Sharing out the kinetic energy in H₁₃¹²⁺ as a centred hexagonal prism

Nucleus 1 (charge 1) is at (0,0,0); nuclei 2–7 (charge 1) are at height z = 1.2, 1.2 from the z axis, at azimuths 0°, 60°, …, 300°; nuclei 8–13 (charge 1) are at height z = −1.2, 1.2 from the z axis, at azimuths 0°, 60°, …, 300°. They are held fixed. An electron in ℝ³, at distances r₁, …, r₁₃ from them, has H = −½Δ − 1/r₁ − … − 1/r₁₃ in atomic units. How well do fragments of fewer than 13 nuclei bound its ground energy E from below?

Bounds are rounded outwards (lower ones down, upper ones up). Gaps, and the percentages of them closed, come from the printed bounds.

The point group D₆h makes the sites within {2–13} equivalent. The distances are
site | to 1 | to 2–13
1 | – | 1.70 (×12)
2 | 1.70 | 1.2 (×2), 2.08 (×2), 2.4 (×2), 2.68 (×2), 3.17 (×2), 3.39

If H is an average of Hamiltonians with charges on fewer sites, E is at least the average of their ground energies, since H's ground state is a trial state for each of these fragments. If each fragment's weight is shared among its images under D₆h, it's enough to match the total charges 1 on {1} and 12 on {2–13}. Single atoms do best with charge 13 each and the weights 1/13 and 12/13, which gives E ≥ −84.5. For more sites, a search with linear programs picks weights, and charges in steps of 1. Beyond pairs it skips some sets of sites, favouring the most spread out. Pairs are certified in spheroidal coordinates, larger fragments by Birman–Schwinger.

With nearest-neighbour pairs:
−½Δ − 6/r₁ − 6/r₂ (sites 1.70 apart) ≥ −21.56, weight 1/6
−½Δ − 6/r₂ − 6/r₃ (sites 1.2 apart) ≥ −23.18, weight 1/3
−½Δ − 7/r₂ − 7/r₃ ≥ −30.43, weight 1/2
The charges add up: (1/6)(6) = 1 on {1}; (1/6)(6) + (1/3)(12) + (1/2)(14) = 12 on {2–13}. So E ≥ −(1/6)(21.56) − (1/3)(23.18) − (1/2)(30.43) ≥ −26.54.

With all pairs:
−½Δ − 7/r₁ − 7/r₂ (sites 1.70 apart) ≥ −28.64, weight 1/7
−½Δ − 6/r₂ − 6/r₁₁ (sites 3.39 apart) ≥ −19.77, weight 1/2
−½Δ − 7/r₂ − 7/r₁₁ ≥ −26.57, weight 5/14
The charges add up: (1/7)(7) = 1 on {1}; (1/7)(7) + (1/2)(12) + (5/14)(14) = 12 on {2–13}. So E ≥ −(1/7)(28.64) − (1/2)(19.77) − (5/14)(26.57) ≥ −23.47.

With triples:
−½Δ − 5/r₁ − 5/r₂ − 5/r₁₁ (sites 1.70, 1.70, 3.39 apart) ≥ −18.54, weight 1/5
−½Δ − 4/r₂ − 4/r₅ − 4/r₉ (sites 2.4, 2.68, 3.17 apart) ≥ −11.46, weight 2/3
−½Δ − 5/r₂ − 5/r₅ − 5/r₉ ≥ −17.13, weight 2/15
The charges add up: (1/5)(5) = 1 on {1}; (1/5)(10) + (2/3)(12) + (2/15)(15) = 12 on {2–13}. So E ≥ −(1/5)(18.54) − (2/3)(11.46) − (2/15)(17.13) ≥ −13.64.

With quadruples:
−½Δ − 4/r₁ − 4/r₂ − 4/r₄ − 4/r₁₂ (sites 1.70, 1.70, 1.70, 2.08, 3.17, 3.17 apart) ≥ −15.32, weight 1/4
−½Δ − 3/r₂ − 3/r₅ − 3/r₉ − 3/r₁₂ (sites 2.4, 2.68, 3.17, 3.17, 2.68, 2.4 apart) ≥ −8.00, weight 3/4
The charges add up: (1/4)(4) = 1 on {1}; (1/4)(12) + (3/4)(12) = 12 on {2–13}. So E ≥ −(1/4)(15.32) − (3/4)(8.00) ≥ −9.83.

All 13 nuclei together, with 18 Sturmian shells each, give −7.4709 ≤ E ≤ −7.4689 in 3.4 s. Gaps are measured from −7.4689.
fragments | site sets tried | lower | gap/(−E) | previous gap closed | added time
atoms | 2 | −84.5 | 1031% | – | –
nearest-neighbour pairs | 2 | −26.54 | 255% | 75% | 0.2 s
all pairs | 7 | −23.47 | 214% | 16% | 0.3 s
triples | 7 | −13.64 | 83% | 61% | 8.3 s
quadruples | 7 | −9.83 | 32% | 62% | 14 s

By weight, the chosen pairs are 3.15 apart, against 2.30 over all 78 pairs. Searching again without one pair and its equivalents takes −23.47 to −26.28 for {1,2} and −23.59 for {2,11}. The pair bound lets each fragment choose its own state, with these uncertified moments:
state | ⟨−½Δ⟩ | ⟨1/r⟩ at 1 | ⟨1/r⟩ at 2–13
{1,2}, charges 7, 7 | 24.5 | 3.79 | 3.79
{2,11}, charges 6, 6 | 18.0 | – | 3.15
{2,11}, charges 7, 7 | 24.5 | – | 3.65
all 13 | 0.94 | 1.26 | 0.596
On average they pay 21.3 of kinetic energy for 44.8 of attraction, where the real state pays 0.94 for 8.4.

The nuclei repel by at least 37.86, so the −26.54 from nearest-neighbour pairs, unlike the atoms' bound, puts this geometry above −0.5, the energy of hydrogen and 12 distant bare nuclei.